Raising a lower bound with dressed operators: H₅⁻ as a straight chain with spacing 1.40 Å

H₅⁻, as a straight chain with spacing 1.40 Å. We keep all 6 electrons, in 5 delocalized ROHF/cc-pVDZ orbitals of the triplet, named by their main parts. Filled in the mean field: 1 = s(H1) + s(H2) + s(H3) + s(H4) + s(H5), 2 = s(H1) + s(H2) − s(H4) − s(H5). Half filled: 3 = s(H1) − s(H3) + s(H5), 4 = s(H1) − s(H2) + s(H4) − s(H5). Empty: 5 = s(H2) − s(H3) + s(H4).

Let a_p and b_p remove an up and a down electron from orbital p, and E_pq = a_p†a_q + b_p†b_q. Then H = Σ h_pq E_pq + ½ Σ (pq|rs) (E_pq E_rs − δ_qr E_ps) is defined by these rounded integrals, with h_pq = h_qp and (pq|rs) = (qp|rs) = (rs|pq). Any others are set to zero. That can drop small repulsion integrals. With that and the rounding, this H is only a model of the active space. Energies are in millihartree.
h11 = −1644, h22 = −1503, h33 = −1273, h44 = −1164, h55 = −1237, h13 = 90, h15 = 2, h24 = 87, h35 = −129
(11|11) = 371, (11|22) = 316, (11|33) = 259, (11|44) = 262, (11|55) = 410, (22|22) = 323, (22|33) = 268, (22|44) = 276, (22|55) = 337, (33|33) = 302, (33|44) = 284, (33|55) = 274, (44|44) = 282, (44|55) = 274, (55|55) = 483
(12|12) = 120, (13|13) = 57, (14|14) = 40, (15|15) = 87, (23|23) = 68, (24|24) = 64, (25|25) = 68, (34|34) = 143, (35|35) = 47, (45|45) = 56
(11|13) = −63, (11|15) = −16, (11|24) = −65, (11|35) = 53, (22|13) = −7, (22|15) = 37, (22|24) = −33, (22|35) = 4, (33|13) = 19, (33|15) = −16, (33|24) = 31, (33|35) = −13, (44|13) = 16, (44|15) = 11, (44|24) = 12, (44|35) = −18, (55|13) = −81, (55|15) = −31, (55|24) = −78, (55|35) = 73
(12|14) = −34, (12|23) = 48, (12|25) = 72, (12|34) = 89, (12|45) = −75, (13|15) = 32, (13|24) = 47, (13|35) = −47, (14|23) = 25, (14|25) = −40, (14|34) = 18, (14|45) = 12, (15|24) = −15, (15|35) = −38, (23|25) = 4, (23|34) = 90, (23|45) = −41, (24|35) = −33, (25|34) = 17, (25|45) = −44, (34|45) = −71

E₀ is the lowest energy of this finite-basis H for 6 electrons with total spin 1. ⟨H⟩ is linear in the moments γ_pq = ⟨E_pq⟩ and Γ(pq|rs) = ⟨E_pq E_rs⟩ − δ_qr γ_ps, the spin-free one- and two-electron reduced density matrices (RDMs). As H is real, we can take the state to be real, with γ_pq = γ_qp and Γ(pq|rs) = Γ(rs|pq) = Γ(qp|sr). Minimizing ⟨H⟩ over all values of the moments that meet a chosen set of necessary conditions is a semidefinite program, and gives a lower bound (the variational 2-RDM method, or bootstrap).

Our operators are the excitations E_pq, the triplet excitations M_pq = √6 b_p†a_q, the singlet pairs S_pq = b_q a_p + b_p a_q, the triplet pairs T_pq = √6 a_q a_p, the hole pairs S† and T†, and c_p = √2 a_p and c†. The square roots only clear fractions. Averaging a state over all directions of its spin leaves γ and Γ unchanged, so we always do so, for trial states too. Then γ and Γ determine the averages of our operators' products, through ⟨a_p†a_q⟩ = γ_pq/2, ⟨a_p†b_r†b_s a_q⟩ = [2Γ(pq|rs) + Γ(ps|rq)]/6 and ⟨a_p†a_r†a_s a_q⟩ = [Γ(pq|rs) − Γ(ps|rq)]/6, and the same with a and b exchanged.

The N-representability conditions that we impose are:
- Sum rules, two for the number of electrons and one for the total spin: Σ γ_pp = 6, Σ_r Γ(pq|rr) = 5γ_pq and Σ Γ(pq|qp) = −10.
- The square O†O has ⟨O†O⟩ ≥ 0 for every real combination O of the operators in a chosen basis, so that their moment matrix ⟨A†B⟩ is positive semidefinite. It has a block for each type of operator, and the constant 1 counts as type E. Complete blocks give the P (S, T), Q (S†, T†) and G (E, M) conditions.

For a cubic operator O, the three-body terms cancel in the anticommutator {O†, O} = O†O + OO†, which we take as its square. So ⟨{O†, O}⟩ ≥ 0 is one more condition on the same moments (Erdahl). Cubic operators in the basis get blocks of their own, with entries ⟨{A†, B}⟩. The blocks Ec and Ma hold the products E_pq c_r (spin 1/2) and M_pq a_r (spin 3/2), and if complete they give the T2 condition. Sc and Ta hold S_pq c_r (spin 1/2) and T_pq a_r (spin 3/2), and give T1. Not all are independent, as S_pq c_r + S_qr c_p + S_rp c_q = 0.

This H is small enough to diagonalize, so we do that first. To make a trial state, we take the main kets of the exact lowest state, and optimize and round their amplitudes. This trial state, which we don't normalize, gives an upper bound. In its kets, pq creates the singlet pair a_p†b_q† + a_q†b_p†, pp creates a_p†b_p†, and a lone p creates a_p†.
ψ = 200|11 22 3 4⟩ − 19|11 33 2 5⟩ − 16|22 55 3 4⟩ − 13|11 55 3 4⟩ + 12|11 44 2 5⟩ − 12|13 22 4 5⟩ + 10|12 44 3 5⟩ − 9|11 22 4 5⟩ + 8|11 55 2 3⟩ + 7|11 44 2 3⟩ − 7|22 33 4 5⟩ − 7|22 55 1 4⟩ − 7|33 44 1 2⟩ − 5|15 44 2 3⟩ + 4|15 22 3 4⟩ + 4|22 34 1 5⟩ − 2|23 44 1 5⟩ − 2|44 55 2 3⟩
Its energy is U ≈ −5001.037, and its correlation energy, counted from its first ket, is 30. The orbitals hold 1.97, 1.97, 1.00, 1.00 and 0.05 electrons, each rounded separately. By the gap we mean U minus the lower bound, and by a gain or loss a rise or fall of the lower bound. We also use E₀ to judge our progress and decide when to stop.

We start with every linear and quadratic operator in the basis. The bound is then −5013.14.

The solver's cost grows with the size of the moment matrix, so here we add dressed operators: fixed combinations of up to 6 terms, each of which takes only one row. To find candidates, we take the matrix that each cubic block would have if it were complete, as 1 − θ times its value at the minimizer plus θ times its value in ψ. We search it for small submatrices with a negative eigenvalue, and round the lowest eigenvectors of the most promising. There are three ways to use each: imposing only its own square, adding it to the basis as one operator, so that it can mix with the others in its block, and adding each of its terms separately. Each way includes the one before. At each step we try each candidate as one operator, and keep the one that gains most. Afterwards we compare the three ways for the winner and a random sample of the others. Choices are made before rounding, and ties or very near ties are broken arbitrarily. Gains, losses and computed bounds follow from the rounded gaps, so a very small gain or loss shows as zero. Moments, matrix entries, weights and other diagnostics are each rounded from unrounded values, so they can disagree in the last digits, or show as zero when small. Numbers are computed in floating point unless they are called proved. Proved bounds are rounded outwards, and the windows between them come from the printed numbers, as do percentages. By the minimizer we mean the optimal moments, taken near their analytic centre if they aren't unique.

The dual solution is a certificate: it writes ⟨H⟩ as the bound plus nonnegative terms, such as weighted squares. A term's slack is its value in ψ, so the slacks add up to the gap and show where the bound, or ψ, falls short. In a tight certificate, an operator's square can therefore have a large weight only if the operator nearly annihilates ψ. A certificate's split into squares isn't unique, so squares that we quote in different places can come from different splits. If a square averages to −v at the minimizer, forcing it up to zero should raise the bound by about kv²/2, where k is its stiffness. A new operator often gains more than that, since it allows other squares too. One extra solve gives the stiffness of every square: 1/k = gᵀ(∇²Φ)⁻¹g, where g is the gradient of that average with respect to the independent moments, and Φ = −μ Σ log det is the interior-point solver's barrier, summed over the blocks and scalar inequalities, at the central path's point with μ = gap/200.

Step 1. The gap is 12.10. We try 11 candidates, and show 5.
Terms with most slack, taking at most one from each block: the square of E45 − 0.79 E34 − 0.52 E25 − 0.48 E43 + … with weight 107 has 3.6; the square of S24† − 0.98 S11† − 0.79 S22† + 0.74 S13† + … with weight 38 has 1.0.
The off-diagonal moments that lower the minimizer's energy most, relative to ψ, are Γ(15|15) = −0.22 (−0.15 in ψ; coefficient 87 in ⟨H⟩, counting every term with this moment), γ35 = 0.070 (0.055 in ψ; coefficient −258 in ⟨H⟩) and Γ(11|24) = 0.105 (0.078 in ψ; coefficient −130 in ⟨H⟩).
θ | O | ⟨{O†, O}⟩ | in ψ | k | kv²/2 | gain from its square | as one operator | as separate terms
0 | E43c5 − 0.1 E23c5 + 0.1 E32c3 − 0.1 E41c3 − 0.1 E42c4 | −0.035 | 0.036 | 460 | 0.28 | 0.33 | 0.33 | 0.46
0 | M52a5 + 0.1 M34a5 + 0.1 M43a5 − 0.06 M52a3 + 0.05 M14a5 | −0.013 | 0.059 | 260 | 0.02 | 0.02 | 0.02 | 0.02
0 | S44c2 + 0.3 S34c1 + 0.2 S35c4 + 0.1 S22c4 + 0.1 S55c4 | −0.076 | 0.056 | 140 | 0.40 | 0.46 | 0.46 | 0.80
0.7 | S44c2 + 0.6 S34c1 − 0.6 S45c1 + 0.3 S35c4 + 0.07 S55c4 + 0.05 S22c4 | −0.11 | 0.033 | 160 | 1.0 | 1.00 | 1.00 | 1.25
0 | S44c1 − 0.6 S35c1 + 0.5 S34c2 − 0.5 S45c2 + 0.1 S55c3 | −0.10 | 0.060 | 170 | 0.85 | 0.79 | 0.79 | 1.71
We keep S44c2 + 0.6 S34c1 − 0.6 S45c1 + 0.3 S35c4 + 0.07 S55c4 + 0.05 S22c4. Since S45c1 takes an electron from the nearly empty orbital 5, and its adjoint puts an electron into the nearly full orbital 1, both nearly annihilate ψ, and its square averages to only 0.021 there.

Step 2. The gap is 11.10. We try 8 candidates, and show 4.
The minimizer has γ22 = 1.951 (1.971 in ψ). For A = E24c4, B = E54c3 and C = E54c1,
⟨{A†, A}⟩ = γ22 − Γ(22|44) + Γ(44|44) = 0.004
⟨{A†, B}⟩ = −Γ(24|35) − Γ(25|34) = −0.090, ⟨{B†, B}⟩ = 2γ55 + Γ(33|44) − Γ(33|55) + 2Γ(45|54) = 1.00
⟨{A†, C}⟩ = −Γ(14|25) − Γ(15|24) = −0.12, ⟨{B†, C}⟩ = Γ(13|44) − Γ(13|55) = −0.02, ⟨{C†, C}⟩ = 2γ55 + Γ(11|44) − Γ(11|55) + 2Γ(45|54) = 1.96
So O = A + 0.1B + 0.06C has ⟨{O†, O}⟩ = −0.012, against 0.015 in ψ.
θ | O | ⟨{O†, O}⟩ | in ψ | k | kv²/2 | gain from its square | as one operator | as separate terms
0 | E11c5 − E22c5 − 0.6 E33c5 + 0.6 E44c5 − 0.2 E51c1 + 0.2 E52c2 | −0.060 | 0.091 | 56 | 0.10 | 0.18 | 0.18 | 0.19
0 | E24c4 + 0.1 E54c3 + 0.06 E54c1 | −0.012 | 0.015 | 780 | 0.06 | 0.06 | 0.06 | 0.06
0 | S11c5 + S24c5 − 0.8 S22c5 − 0.4 S44c5 − 0.1 S11c3 | −0.13 | 0.10 | 47 | 0.40 | 0.20 | 0.20 | 0.23
0 | S12c5 − 0.9 S23c5 | −0.026 | 0.037 | 400 | 0.14 | 0.20 | 0.21 | 0.29
We keep S12c5 − 0.9 S23c5. Since S23c5 takes an electron from the nearly empty orbital 5, and its adjoint puts an electron into the nearly full orbital 2, both nearly annihilate ψ, and its square averages to only 0.044 there.

Step 3. The gap is 10.89. We try 10 candidates, and show 4.
The minimizer has Γ(55|55) = 0.056 (0.026 in ψ). For A = M52a5, B = M34a5, C = M43a5 and D = M52a3,
⟨{A†, A}⟩ = 3γ55 − Γ(22|55) − 2Γ(25|52) − 3Γ(55|55) = 0.028
⟨{A†, B}⟩ = −2Γ(24|35) − Γ(25|34) = −0.171, ⟨{B†, B}⟩ = 3γ33 − 2Γ(33|44) − 2Γ(33|55) − Γ(34|43) − Γ(35|53) + Γ(44|55) − Γ(45|54) = 1.97
⟨{A†, C}⟩ = −2Γ(23|45) − Γ(25|43) = −0.189, ⟨{B†, C}⟩ = −3Γ(34|34) = 0.01, ⟨{C†, C}⟩ = 3γ44 − 2Γ(33|44) + Γ(33|55) − Γ(34|43) − Γ(35|53) − 2Γ(44|55) − Γ(45|54) = 1.99
⟨{A†, D}⟩ = Γ(22|35) − Γ(23|52) − 3Γ(35|55) = 0.160, ⟨{B†, D}⟩ = 0, ⟨{C†, D}⟩ = 3Γ(25|45) = 0.17, ⟨{D†, D}⟩ = 3γ55 + Γ(22|33) − 2Γ(22|55) − Γ(23|32) − Γ(25|52) − 2Γ(33|55) − Γ(35|53) = 2.89
So O = A + 0.1B + 0.1C − 0.06D has ⟨{O†, O}⟩ = −0.015, against 0.060 in ψ.
θ | O | ⟨{O†, O}⟩ | in ψ | k | kv²/2 | gain from its square | as one operator | as separate terms
0 | E11c5 − E22c5 + 0.6 E31c5 − 0.2 E51c1 + 0.2 E52c2 | −0.036 | 0.071 | 120 | 0.08 | 0.13 | 0.13 | 0.15
0 | M52a5 + 0.1 M34a5 + 0.1 M43a5 − 0.06 M52a3 | −0.015 | 0.060 | 280 | 0.03 | 0.04 | 0.04 | 0.05
0 | S45c2 − 0.9 S34c2 − 0.8 S44c1 + 0.7 S35c1 − 0.1 S55c3 | −0.091 | 0.040 | 220 | 0.91 | 0.98 | 0.98 | 1.03
0 | S45c2 − 0.9 S34c2 − 0.5 S44c1 − 0.1 S55c3 | −0.034 | 0.026 | 240 | 0.14 | 0.13 | 0.13 | 0.20
We keep S45c2 − 0.9 S34c2 − 0.8 S44c1 + 0.7 S35c1 − 0.1 S55c3.

Step 4. The gap is 9.91. We try 9 candidates, and show 5.
The minimizer has Γ(55|55) = 0.051 (0.026 in ψ) and Γ(22|35) = 0.123 (0.104 in ψ; coefficient 8 in ⟨H⟩). For A = M52a5, B = M32a5, C = M34a5 and D = M43a5,
⟨{A†, A}⟩ = 3γ55 − Γ(22|55) − 2Γ(25|52) − 3Γ(55|55) = 0.038
⟨{A†, B}⟩ = 3γ35 − 2Γ(22|35) − Γ(23|52) − 3Γ(35|55) = −0.027, ⟨{B†, B}⟩ = 3γ33 − 2Γ(22|33) + Γ(22|55) − Γ(23|32) − Γ(25|52) − 2Γ(33|55) − Γ(35|53) = 0.078
⟨{A†, C}⟩ = −2Γ(24|35) − Γ(25|34) = −0.212, ⟨{B†, C}⟩ = −Γ(23|34) − 2Γ(24|33) + Γ(24|55) − Γ(25|54) = −0.07, ⟨{C†, C}⟩ = 3γ33 − 2Γ(33|44) − 2Γ(33|55) − Γ(34|43) − Γ(35|53) + Γ(44|55) − Γ(45|54) = 1.97
⟨{A†, D}⟩ = −2Γ(23|45) − Γ(25|43) = −0.188, ⟨{B†, D}⟩ = −3Γ(23|43) = 0.02, ⟨{C†, D}⟩ = −3Γ(34|34) = 0.00, ⟨{D†, D}⟩ = 3γ44 − 2Γ(33|44) + Γ(33|55) − Γ(34|43) − Γ(35|53) − 2Γ(44|55) − Γ(45|54) = 1.97
So O = A + 0.4B + 0.1C + 0.1D has ⟨{O†, O}⟩ = −0.016, against 0.056 in ψ.
θ | O | ⟨{O†, O}⟩ | in ψ | k | kv²/2 | gain from its square | as one operator | as separate terms
0 | E31c5 − 0.9 E42c5 + 0.5 E44c5 − 0.46 E22c5 + 0.42 E11c5 − 0.4 E33c5 | −0.074 | 0.070 | 84 | 0.23 | 0.21 | 0.21 | 0.24
0 | M52a5 + 0.3 M32a5 + 0.1 M34a5 + 0.1 M43a5 − 0.06 M52a3 | −0.025 | 0.050 | 300 | 0.09 | 0.12 | 0.12 | 0.13
0 | M52a5 + 0.4 M32a5 + 0.1 M34a5 + 0.1 M43a5 | −0.016 | 0.056 | 230 | 0.03 | 0.04 | 0.04 | 0.05
0 | S11c5 + 0.8 S24c5 − 0.7 S22c5 − 0.3 S44c5 − 0.1 S11c3 | −0.093 | 0.088 | 79 | 0.34 | 0.24 | 0.26 | 0.45
0 | S11c5 − 0.8 S22c5 − 0.6 S45c2 | −0.037 | 0.10 | 110 | 0.08 | 0.09 | 0.14 | 0.20
We keep S11c5 + 0.8 S24c5 − 0.7 S22c5 − 0.3 S44c5 − 0.1 S11c3.

Step 5. The gap is 9.65. We try 11 candidates, and show 6.
The minimizer has Γ(11|24) = 0.12 (0.08 in ψ; coefficient −130 in ⟨H⟩) and Γ(13|42) = 0.018 (0.006 in ψ; coefficient 94 in ⟨H⟩). For A = E31c5, B = E42c5, C = E11c5 and D = E22c5,
⟨{A†, A}⟩ = 2γ33 + Γ(11|55) + 2Γ(13|31) − Γ(33|55) = 0.040
⟨{A†, B}⟩ = 2Γ(13|42) = 0.035, ⟨{B†, B}⟩ = 2γ44 + Γ(22|55) + 2Γ(24|42) − Γ(44|55) = 0.057
⟨{A†, C}⟩ = 2γ13 + 2Γ(11|13) − Γ(13|55) = −0.041, ⟨{B†, C}⟩ = 2Γ(11|24) = 0.236, ⟨{C†, C}⟩ = 2γ11 + 2Γ(11|11) = 7.778
⟨{A†, D}⟩ = 2Γ(13|22) = 0.022, ⟨{B†, D}⟩ = 2γ24 + 2Γ(22|24) − Γ(24|55) = 0.222, ⟨{C†, D}⟩ = 2Γ(11|22) = 7.699, ⟨{D†, D}⟩ = 2γ22 + 2Γ(22|22) = 7.760
So O = A − 0.7B + 0.45C − 0.43D has ⟨{O†, O}⟩ = −0.022, against 0.057 in ψ.
θ | O | ⟨{O†, O}⟩ | in ψ | k | kv²/2 | gain from its square | as one operator | as separate terms
0 | E43c5 + 0.8 E21c5 − 0.7 E34c5 + 0.2 E32c3 − 0.2 E42c4 + 0.1 E41c1 | −0.027 | 0.077 | 130 | 0.05 | 0.08 | 0.08 | 0.11
0 | E31c5 − 0.7 E42c5 − 0.5 E22c5 + 0.4 E11c5 + 0.26 E44c5 | −0.031 | 0.058 | 190 | 0.09 | 0.10 | 0.10 | 0.11
0 | E31c5 − 0.7 E42c5 + 0.45 E11c5 − 0.43 E22c5 | −0.022 | 0.057 | 220 | 0.05 | 0.06 | 0.06 | 0.06
0.7 | S55c1 + 0.3 S44c1 + 0.2 S33c1 − 0.1 S24c1 + 0.07 S22c1 + 0.04 S11c3 | −0.030 | 0.0084 | 400 | 0.18 | 0.23 | 0.24 | 0.55
0 | S33c2 − 0.8 S44c2 − 0.6 S34c1 + 0.5 S25c1 + 0.5 S45c3 − 0.1 S55c4 | −0.083 | 0.12 | 15 | 0.05 | 0.06 | 0.11 | 0.45
0 | S33c2 − 0.5 S44c2 + 0.3 S45c3 | −0.025 | 0.081 | 25 | 0.01 | 0.01 | 0.06 | 0.14
We keep S55c1 + 0.3 S44c1 + 0.2 S33c1 − 0.1 S24c1 + 0.07 S22c1 + 0.04 S11c3. To see why S55c1 and S22c1 go together, note that S55c1|11 55 3 4⟩ = S22c1|11 22 3 4⟩. These kets have amplitudes −13 and 200 in ψ, so they cancel in S55c1 + 0.065 S22c1. Its square averages to 0.022 in ψ, against 0.054 for S55c1 alone.

Step 6. The gap is 9.41. We try 10 candidates, and show 5.
The minimizer has Γ(11|22) = 3.84 (3.89 in ψ) and γ55 = 0.065 (0.054 in ψ). For A = S15c2 and B = S35c2,
⟨{A†, A}⟩ = 4 − 2γ11 − 2γ22 − 2γ55 + Γ(11|22) + 2Γ(11|55) + 2Γ(15|51) + Γ(22|55) = 0.0080
⟨{A†, B}⟩ = −2γ13 + Γ(13|22) + 2Γ(13|55) + 2Γ(15|53) = 0.031, ⟨{B†, B}⟩ = 4 − 2γ22 − 2γ33 − 2γ55 + Γ(22|33) + Γ(22|55) + 2Γ(33|55) + 2Γ(35|53) = 0.066
So O = A − 0.4B has ⟨{O†, O}⟩ = −0.0062, against 0.019 in ψ.
θ | O | ⟨{O†, O}⟩ | in ψ | k | kv²/2 | gain from its square | as one operator | as separate terms
0 | M52a5 + 0.3 M32a5 + 0.1 M34a5 + 0.1 M43a5 − 0.06 M52a3 | −0.014 | 0.050 | 330 | 0.03 | 0.06 | 0.06 | 0.07
0 | M52a5 + 0.3 M32a5 + 0.1 M34a5 + 0.1 M43a5 − 0.06 M52a3 + 0.03 M14a5 | −0.018 | 0.049 | 340 | 0.06 | 0.09 | 0.09 | 0.11
0 | S44c5 − 0.8 S33c5 + 0.4 S23c4 + 0.1 S12c4 + 0.1 S55c3 | −0.065 | 0.11 | 18 | 0.04 | 0.06 | 0.24 | 0.33
0 | S44c5 − 0.6 S33c5 + 0.3 S23c4 + 0.1 S12c4 | −0.049 | 0.075 | 24 | 0.03 | 0.04 | 0.20 | 0.26
0 | S15c2 − 0.4 S35c2 | −0.0062 | 0.019 | 1100 | 0.02 | 0.03 | 0.12 | 0.18
We keep S44c5 − 0.8 S33c5 + 0.4 S23c4 + 0.1 S12c4 + 0.1 S55c3.

Step 7. The gap is 9.17. We try 10 candidates, and show 4.
Slack in each block or other part of the certificate, leaving out any that rounds to zero: E 4.8, M 0.4, S 0.3, S† 2.3, Sc 1.4.
θ | O | ⟨{O†, O}⟩ | in ψ | k | kv²/2 | gain from its square | as one operator | as separate terms
0 | E43c5 − 0.6 E41c5 + 0.2 E32c5 + 0.1 E32c3 − 0.1 E41c3 − 0.1 E42c4 | −0.027 | 0.045 | 340 | 0.12 | 0.14 | 0.14 | 0.15
0 | S33c2 − S34c1 − 0.8 S15c2 − 0.7 S44c2 + 0.5 S45c3 − 0.1 S12c3 | −0.067 | 0.13 | 18 | 0.04 | 0.06 | 0.09 | 0.37
0 | S34c1 − 0.9 S33c2 + 0.6 S44c2 − 0.5 S45c3 + 0.1 S12c3 | −0.031 | 0.11 | 27 | 0.01 | 0.02 | 0.05 | 0.21
0 | S11c5 − S13c5 + 0.9 S24c5 − 0.8 S22c5 − 0.1 S55c3 | −0.051 | 0.084 | 60 | 0.08 | 0.08 | 0.15 | 0.28
We keep S11c5 − S13c5 + 0.9 S24c5 − 0.8 S22c5 − 0.1 S55c3.

Step 8. The gap is 9.02. We try 11 candidates, and show 4.
Terms with most slack: the square of E45 + 0.77 E14 − 0.76 E25 − 0.63 E34 + … with weight 70 has 2.5; the square of S34† − 0.94 S12† − 0.68 S23† + 0.26 S14† + … with weight 32 has 0.9; the square of S45c2 − 0.9 S34c2 − 0.8 S44c1 + 0.7 S35c1 + … with weight 16 has 0.7.
Off the diagonal, the energy is lowered most by Γ(11|24) = 0.12 (0.08 in ψ; coefficient −130 in ⟨H⟩), Γ(15|15) = −0.21 (−0.15 in ψ; coefficient 87 in ⟨H⟩) and Γ(34|43) = −0.994 (−0.975 in ψ; coefficient 143 in ⟨H⟩).
The minimizer has γ55 = 0.065 (0.054 in ψ) and Γ(11|24) = 0.12 (0.08 in ψ; coefficient −130 in ⟨H⟩). For A = S45c1, B = S25c1, C = S55c2 and D = S23c1,
⟨{A†, A}⟩ = 4 − 2γ11 − 2γ44 − 2γ55 + Γ(11|44) + Γ(11|55) + 2Γ(44|55) + 2Γ(45|54) = 0.009
⟨{A†, B}⟩ = −2γ24 + Γ(11|24) + 2Γ(24|55) + 2Γ(25|54) = 0.021, ⟨{B†, B}⟩ = 4 − 2γ11 − 2γ22 − 2γ55 + Γ(11|22) + Γ(11|55) + 2Γ(22|55) + 2Γ(25|52) = 0.03
⟨{A†, C}⟩ = 2Γ(12|45) = 0.016, ⟨{B†, C}⟩ = 2γ15 + 2Γ(12|25) − 2Γ(15|55) = −0.03, ⟨{C†, C}⟩ = 8 − 4γ22 − 8γ55 + 4Γ(22|55) + 4Γ(55|55) = 0.14
⟨{A†, D}⟩ = 2Γ(24|35) + 2Γ(25|34) = 0.196, ⟨{B†, D}⟩ = −2γ35 + Γ(11|35) + 2Γ(22|35) + 2Γ(23|52) = 0.12, ⟨{C†, D}⟩ = −2Γ(15|35) = −0.11, ⟨{D†, D}⟩ = 4 − 2γ11 − 2γ22 − 2γ33 + Γ(11|22) + Γ(11|33) + 2Γ(22|33) + 2Γ(23|32) = 1.94
So O = A − 0.3B − 0.2C − 0.1D has ⟨{O†, O}⟩ = −0.022, against 0.013 in ψ.
θ | O | ⟨{O†, O}⟩ | in ψ | k | kv²/2 | gain from its square | as one operator | as separate terms
0 | E34c5 − 0.3 E32c5 − 0.1 E31c2 + 0.1 E31c4 − 0.1 E32c3 + 0.1 E42c4 | −0.020 | 0.047 | 130 | 0.03 | 0.04 | 0.04 | 0.05
0.7 | S45c1 − 0.4 S25c1 − 0.3 S55c2 − 0.2 S23c5 − 0.1 S44c2 − 0.07 S23c1 | −0.028 | 0.0076 | 420 | 0.16 | 0.19 | 0.20 | 0.56
0 | S45c1 − 0.3 S25c1 − 0.2 S55c2 − 0.1 S23c1 | −0.022 | 0.013 | 400 | 0.10 | 0.12 | 0.14 | 0.34
0 | S45c1 − 0.2 S55c2 − 0.1 S23c1 | −0.016 | 0.012 | 390 | 0.05 | 0.06 | 0.17 | 0.31
We keep S45c1 − 0.4 S25c1 − 0.3 S55c2 − 0.2 S23c5 − 0.1 S44c2 − 0.07 S23c1. Note that S45c1|11 44 2 5⟩ = S23c1|11 22 3 4⟩. These kets have amplitudes 12 and 200 in ψ, so they cancel in S45c1 − 0.06 S23c1. Its square averages to 0.013 in ψ, against 0.021 for S45c1 alone.

Step 9. The gap is 8.82. We try 8 candidates, and show 5.
The minimizer has Γ(34|43) = −0.988 (−0.975 in ψ; coefficient 143 in ⟨H⟩) and γ44 = 1.011 (1.000 in ψ). For A = S34c5, B = S14c3, C = S44c2 and D = S12c3,
⟨{A†, A}⟩ = 4 − 2γ33 − 2γ44 − 2γ55 + 2Γ(33|44) + Γ(33|55) + 2Γ(34|43) + Γ(44|55) = 0.0291
⟨{A†, B}⟩ = γ15 + Γ(13|35) − Γ(14|45) − Γ(15|44) = 0.159, ⟨{B†, B}⟩ = 4 − 2γ11 − 2γ33 − 2γ44 + Γ(11|33) + 2Γ(11|44) + 2Γ(14|41) + Γ(33|44) = 0.98
⟨{A†, C}⟩ = 2Γ(25|43) = −0.016, ⟨{B†, C}⟩ = 2Γ(14|32) = 0.013, ⟨{C†, C}⟩ = 8 − 4γ22 − 8γ44 + 4Γ(22|44) + 4Γ(44|44) = 0.11
⟨{A†, D}⟩ = −Γ(14|25) − Γ(15|24) = −0.111, ⟨{B†, D}⟩ = −2γ24 + 2Γ(11|24) + 2Γ(12|41) + Γ(24|33) = 0.05, ⟨{C†, D}⟩ = −2Γ(14|34) = 0.00, ⟨{D†, D}⟩ = 4 − 2γ11 − 2γ22 − 2γ33 + 2Γ(11|22) + Γ(11|33) + 2Γ(12|21) + Γ(22|33) = 1.94
So O = A − 0.2B + 0.2C + 0.06D has ⟨{O†, O}⟩ = −0.0059, against 0.023 in ψ.
θ | O | ⟨{O†, O}⟩ | in ψ | k | kv²/2 | gain from its square | as one operator | as separate terms
0 | E31c5 − 0.8 E42c5 − 0.4 E22c5 + 0.37 E44c5 + 0.26 E11c5 + 0.1 E31c1 | −0.033 | 0.055 | 180 | 0.10 | 0.11 | 0.11 | 0.14
0 | E31c5 − 0.9 E42c5 + 0.5 E44c5 − 0.22 E22c5 + 0.1 E31c1 | −0.024 | 0.061 | 160 | 0.05 | 0.06 | 0.06 | 0.08
0 | S34c5 + 0.3 S44c2 − 0.2 S14c3 + 0.1 S12c3 − 0.1 S45c3 | −0.010 | 0.029 | 780 | 0.04 | 0.05 | 0.29 | 0.58
0 | S44c5 + 0.8 S44c3 − 0.5 S33c5 − 0.4 S24c3 − 0.1 S14c2 | −0.023 | 0.065 | 42 | 0.01 | 0.02 | 0.38 | 0.48
0 | S34c5 − 0.2 S14c3 + 0.2 S44c2 + 0.06 S12c3 | −0.0059 | 0.023 | 970 | 0.02 | 0.03 | 0.27 | 0.50
We keep S44c5 + 0.8 S44c3 − 0.5 S33c5 − 0.4 S24c3 − 0.1 S14c2.

Step 10. The gap is 8.44. We try 9 candidates, and show 4.
The minimizer has γ44 = 1.014 (1.000 in ψ) and Γ(34|43) = −0.990 (−0.975 in ψ; coefficient 143 in ⟨H⟩). For A = S34c5, B = S44c2, C = S14c3 and D = S12c3,
⟨{A†, A}⟩ = 4 − 2γ33 − 2γ44 − 2γ55 + 2Γ(33|44) + Γ(33|55) + 2Γ(34|43) + Γ(44|55) = 0.0296
⟨{A†, B}⟩ = 2Γ(25|43) = −0.0155, ⟨{B†, B}⟩ = 8 − 4γ22 − 8γ44 + 4Γ(22|44) + 4Γ(44|44) = 0.119
⟨{A†, C}⟩ = γ15 + Γ(13|35) − Γ(14|45) − Γ(15|44) = 0.152, ⟨{B†, C}⟩ = 2Γ(14|32) = 0.021, ⟨{C†, C}⟩ = 4 − 2γ11 − 2γ33 − 2γ44 + Γ(11|33) + 2Γ(11|44) + 2Γ(14|41) + Γ(33|44) = 0.98
⟨{A†, D}⟩ = −Γ(14|25) − Γ(15|24) = −0.114, ⟨{B†, D}⟩ = −2Γ(14|34) = 0.00, ⟨{C†, D}⟩ = −2γ24 + 2Γ(11|24) + 2Γ(12|41) + Γ(24|33) = 0.05, ⟨{D†, D}⟩ = 4 − 2γ11 − 2γ22 − 2γ33 + 2Γ(11|22) + Γ(11|33) + 2Γ(12|21) + Γ(22|33) = 1.94
So O = A + 0.2B − 0.16C + 0.06D has ⟨{O†, O}⟩ = −0.0044, against 0.018 in ψ.
θ | O | ⟨{O†, O}⟩ | in ψ | k | kv²/2 | gain from its square | as one operator | as separate terms
0 | S55c2 + 0.8 S35c2 − 0.2 S13c2 + 0.1 S11c2 + 0.1 S22c4 | −0.015 | 0.022 | 170 | 0.02 | 0.03 | 0.09 | 0.41
0 | S34c1 − 0.6 S25c1 + 0.5 S44c2 + 0.3 S35c4 + 0.1 S55c4 | −0.014 | 0.047 | 440 | 0.04 | 0.06 | 0.12 | 0.49
0 | S34c5 + 0.3 S44c2 − 0.2 S14c3 − 0.1 S45c3 + 0.07 S12c3 | −0.0083 | 0.025 | 710 | 0.02 | 0.03 | 0.25 | 0.55
0 | S34c5 + 0.2 S44c2 − 0.16 S14c3 + 0.06 S12c3 | −0.0044 | 0.018 | 1200 | 0.01 | 0.02 | 0.24 | 0.45
We keep S34c5 + 0.3 S44c2 − 0.2 S14c3 − 0.1 S45c3 + 0.07 S12c3. Note that S34c5|13 22 4 5⟩ = −S14c3|11 22 3 4⟩ and S34c5|22 34 1 5⟩ = 2 S14c3|11 22 3 4⟩. In ψ, |13 22 4 5⟩, |22 34 1 5⟩ and |11 22 3 4⟩ have amplitudes −12, 4 and 200, so they cancel in S34c5 − 0.1 S14c3. Its square averages to 0.016 in ψ, against 0.027 for S34c5 alone.

Step 11. The gap is 8.19. We try 8 candidates, and show 5.
The minimizer has γ44 = 1.017 (1.000 in ψ) and Γ(11|35) = 0.117 (0.101 in ψ; coefficient 106 in ⟨H⟩). For A = S15c4, B = S34c1, C = S33c2 and D = S25c3,
⟨{A†, A}⟩ = 4 − 2γ11 − 2γ44 − 2γ55 + Γ(11|44) + 2Γ(11|55) + 2Γ(15|51) + Γ(44|55) = 0.0089
⟨{A†, B}⟩ = γ35 − Γ(11|35) − Γ(13|51) − Γ(34|45) − Γ(35|44) = −0.0135, ⟨{B†, B}⟩ = 4 − 2γ11 − 2γ33 − 2γ44 + Γ(11|33) + Γ(11|44) + 2Γ(33|44) + 2Γ(34|43) = 0.034
⟨{A†, C}⟩ = 0, ⟨{B†, C}⟩ = 2Γ(12|43) = −0.024, ⟨{C†, C}⟩ = 8 − 4γ22 − 8γ33 + 4Γ(22|33) + 4Γ(33|33) = 0.039
⟨{A†, D}⟩ = Γ(12|43) = −0.012, ⟨{B†, D}⟩ = −Γ(12|45) − Γ(15|42) = −0.009, ⟨{C†, D}⟩ = 2γ35 − 2Γ(22|35) − 2Γ(23|52) − 2Γ(33|35) = −0.010, ⟨{D†, D}⟩ = 4 − 2γ22 − 2γ33 − 2γ55 + Γ(22|33) + 2Γ(22|55) + 2Γ(25|52) + Γ(33|55) = 0.046
So O = A + 0.7B + 0.5C + 0.4D has ⟨{O†, O}⟩ = −0.012, against 0.032 in ψ.
θ | O | ⟨{O†, O}⟩ | in ψ | k | kv²/2 | gain from its square | as one operator | as separate terms
0 | E21c5 + 0.4 E43c5 + 0.1 E31c4 + 0.1 E41c1 − 0.1 E51c2 − 0.1 E52c1 | −0.012 | 0.033 | 610 | 0.04 | 0.07 | 0.07 | 0.09
0 | M12a3 + 0.7 M12a5 + 0.6 M11a2 + 0.5 M11a4 + 0.5 M21a3 + 0.1 M51a2 | −0.013 | 0.047 | 150 | 0.01 | 0.03 | 0.03 | 0.04
0 | S55c2 + 0.8 S35c2 − 0.2 S13c2 + 0.1 S11c2 + 0.1 S22c4 | −0.017 | 0.022 | 180 | 0.03 | 0.04 | 0.18 | 0.60
0 | S33c2 − 0.7 S15c2 + 0.5 S25c3 + 0.3 S45c3 + 0.1 S13c2 | −0.027 | 0.060 | 63 | 0.02 | 0.04 | 0.25 | 0.37
0 | S15c4 + 0.7 S34c1 + 0.5 S33c2 + 0.4 S25c3 | −0.012 | 0.032 | 300 | 0.02 | 0.05 | 0.13 | 0.23
We keep S33c2 − 0.7 S15c2 + 0.5 S25c3 + 0.3 S45c3 + 0.1 S13c2.

Step 12. The gap is 7.94. We try 8 candidates, and show 5.
θ | O | ⟨{O†, O}⟩ | in ψ | k | kv²/2 | gain from its square | as one operator | as separate terms
0 | E31c5 − 0.7 E42c5 + 0.43 E11c5 − 0.4 E22c5 + 0.1 E31c1 | −0.016 | 0.049 | 220 | 0.03 | 0.02 | 0.02 | 0.02
0 | E31c5 − E42c5 + 0.5 E11c5 − 0.46 E22c5 − 0.1 E32c2 | −0.018 | 0.068 | 110 | 0.02 | 0.01 | 0.01 | 0.02
0 | S55c2 − 0.9 S12c5 − 0.7 S25c3 − 0.2 S13c2 + 0.1 S11c2 | −0.028 | 0.041 | 170 | 0.07 | 0.08 | 0.34 | 0.52
0 | S15c4 − 0.6 S15c2 + 0.4 S34c1 − 0.1 S13c4 | −0.011 | 0.019 | 640 | 0.04 | 0.03 | 0.09 | 0.20
0 | S15c4 − 0.6 S15c2 + 0.5 S34c1 | −0.0078 | 0.018 | 580 | 0.02 | 0.01 | 0.09 | 0.15
We keep S55c2 − 0.9 S12c5 − 0.7 S25c3 − 0.2 S13c2 + 0.1 S11c2. Note that S55c2|22 55 3 4⟩ = S11c2|11 22 3 4⟩. These kets have amplitudes −16 and 200 in ψ, so they cancel in S55c2 + 0.08 S11c2. Its square averages to 0.025 in ψ, against 0.074 for S55c2 alone.

Step 13. The gap is 7.60. We try 7 candidates, and show 4.
θ | O | ⟨{O†, O}⟩ | in ψ | k | kv²/2 | gain from its square | as one operator | as separate terms
0 | S34c5 − 0.4 S23c5 + 0.4 S35c2 − 0.13 S13c2 + 0.1 S13c4 − 0.07 S55c4 | −0.010 | 0.029 | 910 | 0.05 | 0.06 | 0.20 | 0.35
0 | S34c5 + 0.5 S35c2 − 0.1 S13c2 + 0.1 S13c4 − 0.05 S55c4 | −0.0057 | 0.014 | 2200 | 0.04 | 0.04 | 0.17 | 0.32
0 | S24c5 − 0.7 S13c5 + 0.6 S11c5 − 0.6 S22c5 + 0.2 S33c5 | −0.014 | 0.036 | 400 | 0.04 | 0.06 | 0.15 | 0.25
0 | S24c5 − 0.7 S13c5 − 0.7 S22c5 + 0.6 S11c5 | −0.011 | 0.043 | 340 | 0.02 | 0.04 | 0.13 | 0.21
We keep S34c5 − 0.4 S23c5 + 0.4 S35c2 − 0.13 S13c2 + 0.1 S13c4 − 0.07 S55c4. Note that S34c5|13 22 4 5⟩ = S13c4|11 22 3 4⟩ and S34c5|22 34 1 5⟩ = −2 S13c4|11 22 3 4⟩. In ψ, |13 22 4 5⟩, |22 34 1 5⟩ and |11 22 3 4⟩ have amplitudes −12, 4 and 200, so they cancel in S34c5 + 0.1 S13c4. Its square averages to 0.017 in ψ, against 0.027 for S34c5 alone.

Step 14. The gap is 7.40. We try 6 candidates, and show 4.
θ | O | ⟨{O†, O}⟩ | in ψ | k | kv²/2 | gain from its square | as one operator | as separate terms
0 | E21c5 + 0.1 E31c4 + 0.1 E41c1 + 0.1 E41c3 − 0.07 E51c2 − 0.07 E52c1 | −0.011 | 0.025 | 710 | 0.04 | 0.05 | 0.05 | 0.05
0 | S55c1 + 0.8 S35c1 − 0.2 S24c1 + 0.1 S11c3 + 0.08 S22c1 − 0.05 S55c3 | −0.017 | 0.023 | 840 | 0.12 | 0.10 | 0.30 | 0.50
0 | S55c1 + 0.7 S35c1 − 0.2 S24c1 + 0.08 S11c3 + 0.08 S22c1 | −0.010 | 0.022 | 740 | 0.04 | 0.03 | 0.25 | 0.38
0 | S25c1 − 0.7 S44c2 + 0.6 S35c2 − 0.2 S35c4 − 0.1 S55c4 | −0.014 | 0.043 | 340 | 0.03 | 0.04 | 0.16 | 0.51
We keep S55c1 + 0.8 S35c1 − 0.2 S24c1 + 0.1 S11c3 + 0.08 S22c1 − 0.05 S55c3.

Step 15. The gap is 7.10. We try 5 candidates.
θ | O | ⟨{O†, O}⟩ | in ψ | k | kv²/2 | gain from its square | as one operator | as separate terms
0 | E21c5 + 0.4 E43c5 + 0.1 E31c4 + 0.1 E41c1 − 0.07 E51c2 − 0.07 E52c1 | −0.010 | 0.028 | 660 | 0.03 | 0.05 | 0.05 | 0.06
0 | S24c5 + 0.7 S11c5 − 0.7 S22c5 − 0.6 S13c5 − 0.05 S24c3 | −0.0078 | 0.043 | 480 | 0.01 | 0.03 | 0.11 | 0.20
0 | S34c2 − 0.9 S45c2 − 0.7 S35c1 + 0.4 S44c1 + 0.1 S55c3 | −0.0053 | 0.025 | 530 | 0.01 | 0.01 | 0.26 | 0.33
0 | S24c5 + 0.7 S11c5 − 0.7 S22c5 − 0.6 S13c5 | −0.0048 | 0.046 | 480 | 0.01 | 0.01 | 0.09 | 0.17
0 | S45c1 − 0.9 S34c1 − 0.6 S44c2 + 0.3 S35c2 + 0.2 S45c3 | −0.0030 | 0.030 | 600 | <0.01 | 0.01 | 0.12 | 0.39
We keep S34c2 − 0.9 S45c2 − 0.7 S35c1 + 0.4 S44c1 + 0.1 S55c3.

Step 16. The gap is 6.84. We try 6 candidates, and show 5.
Slack by part: E 2.7, M 0.1, S† 1.3, Sc 2.7.
θ | O | ⟨{O†, O}⟩ | in ψ | k | kv²/2 | gain from its square | as one operator | as separate terms
0 | E11c5 − E22c5 + 0.8 E31c5 − 0.16 E51c1 + 0.15 E52c2 − 0.1 E35c5 | −0.014 | 0.054 | 120 | 0.01 | 0.01 | 0.01 | 0.02
0 | S15c2 − S25c1 − 0.8 S35c2 + 0.8 S44c2 + 0.3 S35c4 + 0.1 S55c4 | −0.026 | 0.083 | 84 | 0.03 | 0.04 | 0.23 | 0.64
0 | S24c5 − 0.7 S22c5 + 0.6 S11c5 − 0.6 S13c5 + 0.4 S15c3 | −0.0071 | 0.043 | 380 | 0.01 | 0.02 | 0.09 | 0.14
0 | S24c5 + 0.7 S11c5 − 0.7 S13c5 − 0.7 S22c5 | −0.0041 | 0.047 | 450 | <0.01 | 0.01 | 0.07 | 0.11
0 | S15c2 − 0.4 S35c2 + 0.4 S44c2 + 0.3 S34c1 − 0.16 S45c3 | −0.0016 | 0.035 | 970 | <0.01 | 0.00 | 0.20 | 0.56
We keep S15c2 − S25c1 − 0.8 S35c2 + 0.8 S44c2 + 0.3 S35c4 + 0.1 S55c4.

Step 17. The gap is 6.61. We try 7 candidates, and show 5.
Terms with most slack: the square of E25 − 0.66 E14 − 0.59 E45 + 0.57 E34 + … with weight 56 has 1.2; the square of S34c5 + 0.87 S44c2 + 0.63 S15c2 − 0.6 S25c1 + … with weight 10 has 0.9.
θ | O | ⟨{O†, O}⟩ | in ψ | k | kv²/2 | gain from its square | as one operator | as separate terms
0 | E11c5 − 0.83 E22c5 + 0.5 E31c5 − 0.3 E33c5 − 0.18 E51c1 + 0.12 E52c2 | −0.0081 | 0.049 | 180 | 0.01 | 0.01 | 0.01 | 0.01
0 | S15c4 + 0.4 S34c1 + 0.3 S25c3 − 0.06 S13c4 | −0.0024 | 0.019 | 1100 | <0.01 | 0.00 | 0.17 | 0.44
0 | S24c5 − 0.7 S13c5 + 0.6 S11c5 − 0.6 S22c5 + 0.2 S33c5 | −0.013 | 0.036 | 660 | 0.06 | 0.07 | 0.13 | 0.18
0 | S24c5 + 0.7 S11c5 − 0.7 S13c5 − 0.7 S22c5 | −0.0082 | 0.047 | 560 | 0.02 | 0.02 | 0.08 | 0.12
0 | S45c1 − 0.9 S15c4 − 0.9 S34c1 − 0.7 S25c3 + 0.03 S11c2 | −0.012 | 0.045 | 100 | 0.01 | 0.01 | 0.21 | 0.47
We keep S45c1 − 0.9 S15c4 − 0.9 S34c1 − 0.7 S25c3 + 0.03 S11c2.

With 17 dressed operators, the bound is −5007.44 and the gap is 6.40. We stop here to keep the program small. The operators' squares alone would leave a gap of 9.25, and their separate terms (44 operators) would leave 5.34.
For comparison, a greedy search with up to 17 plain operators, which also adds many operators at once and prunes them, picks these, with the gap after each: S34c2, S35c1, S44c1, S45c2 and S55c3 → 10.39; S33c1 → 10.14; S44c3 → 9.93; S14c2, S24c3, S33c5 and S44c5 → 9.31; S11c5, S22c5 and S24c5 → 8.89; S12c4, S22c1 and S55c1 → 8.35.

Completing every cubic block would leave a gap of 2.198.

The sum-of-squares certificate for the conditions that we chose, rounded to rational numbers and verified in exact arithmetic, proves E₀ ≥ −5007.44. These are some of its main squares:
weight | operator | slack
132 | E15 − 0.43 E35 + 0.29 E24 + 1.02 + … | 0.4
100 | S24† + 0.47 S13† + 0.42 S33† − 0.36 S11† + … | 0.1
72 | E25 + 0.51 E34 + 0.39 E43 − 0.34 E14 + … | 0.8
65 | S22† + 0.72 S11† + 0.3 S15† + 0.15 S44† + … | 0.3
20 | S35c1 + 0.85 S55c1 − 0.49 S34c2 + 0.39 S45c2 + … | 0.3
14 | S55c1 + 0.91 S34c2 − 0.86 S45c2 + 0.81 S44c1 + … | 0.3

With the trial state, we have proved −5007.44 ≤ E₀ ≤ −5001.03, a window of 6.41, or 21% of ψ's correlation energy. Our earlier diagonalization gave E₀ ≈ −5001.24, so the lower bound is off by 6.20 and the upper by 0.21.